Gap of an XYZ ferromagnet at its factorizing field on the body-centred cubic lattice

Spins ½ sit on the body-centred cubic lattice (each site has 8 neighbours). H sums a term h over the bonds: P + (3/2)Q, where P projects on 3|↑↑⟩ − 5|↓↓⟩ and Q on the singlet. Bound the least nonzero level Δ in the limit of large tori.

All bounds are rounded outwards (lower ones down, upper ones up). The percentage width comes from the printed bounds.

In Pauli matrices, h = 5/8 − (81/136)XX′ − (21/136)YY′ − (1/8)ZZ′ − (2/17)(Z + Z′). The two uniform products of |↑⟩ ± (√15/5)|↓⟩ have zero energy, and overlap by 1/4 per site.

Upper bounds. Call one ground state's spin 0 and the orthogonal spin 1. Then h gives 01 the energy 81/68 and 11 the energy 2/17, with amplitude −21/68 for 01 ↔ 10 and −√15/17 for 01 ↔ 11. Waves of a few flips become orthogonal to both ground states on large tori. One flip spread evenly over all sites costs 8 × 15/17 = 120/17. The normalized uniform waves of one flip and two on bonds have the matrix [[120/17,−4√15/17], [−4√15/17,571/34]], whose lowest level gives Δ ≤ 6.98. Bloch waves of all configurations within 1, 2 moves of one flip (5, 46 per cell, 0.05 s) give 6.98, 6.97, and 99.0% of the best one's weight is on single flips. Allowing up to 4 moves gains nothing in the first 3 digits.

Lower bounds come from H² ≥ γH. In H², products of disjoint bonds are ≥ 0, and adjacent ones obey {h,h′} ≥ −c(h + h′), with c set by the worse parity sector of three spins:
on ↓↑↑, ↑↓↑, ↑↑↓, ↓↓↓: h + h′ = [[69,−51,0,−30], [−51,102,−51,0], [0,−51,69,−30], [−30,0,−30,100]]/68, {h,h′} = [[1836,−3519,3501,−3030], [−3519,5202,−3519,3060], [3501,−3519,1836,−3030], [−3030,3060,−3030,5000]]/4624, c = 0.3549 ≤ 0.355
Also h ≤ h² ≤ (3/2)h. So each bond is left with γ = 1 − 14 × 0.355 ≈ −4.0, which proves nothing.

Knabe's argument squares the star of bonds at each site, which counts each adjacent pair once and each h² twice. The star of 8 has gap ≥ 1.085. Then each bond is left with γ = 1.085 + 1.085 − 3/2, and Δ ≥ 0.67.
The squares of bonds have gap ≥ 1.406 (a root of 578x³ − 5491x² + 15350x − 12336). Square each instead, with weight 1/3 so that no product is overcounted, correct the count of h², and pay c for the adjacent pairs left over. Then each bond is left with γ = 4 × 1.406 − 9/2 − 6 × 0.355 ≈ −1.0, which proves nothing.

A semidefinite program instead splits H² − γH, sharing out its nearby products and each P and Q among clusters so that every cluster's operator is ≥ 0:
clusters added | shapes so far | unknown weights | Δ ≥ | seconds
three connected sites | 3 | 6 | fails (≈ −3.6) | 0.01
a site with its neighbours and all their mutual bonds | 4 | 11 | 1.00 | 2
loops of 4 sites | 6 | 20 | 3.95 | 2
all connected sets of 4 | 16 | 89 | 4.00 | 3
all connected sets of 5 | 77 | 809 | 5.94 | 6
two loops with a common bond, up to 7 sites | 82 | 924 | 6.67 | 7
Without the products of disjoint bonds, the last row would give 1.37.

So 6.67 ≤ Δ ≤ 6.97, a width of 4.3% of the upper bound.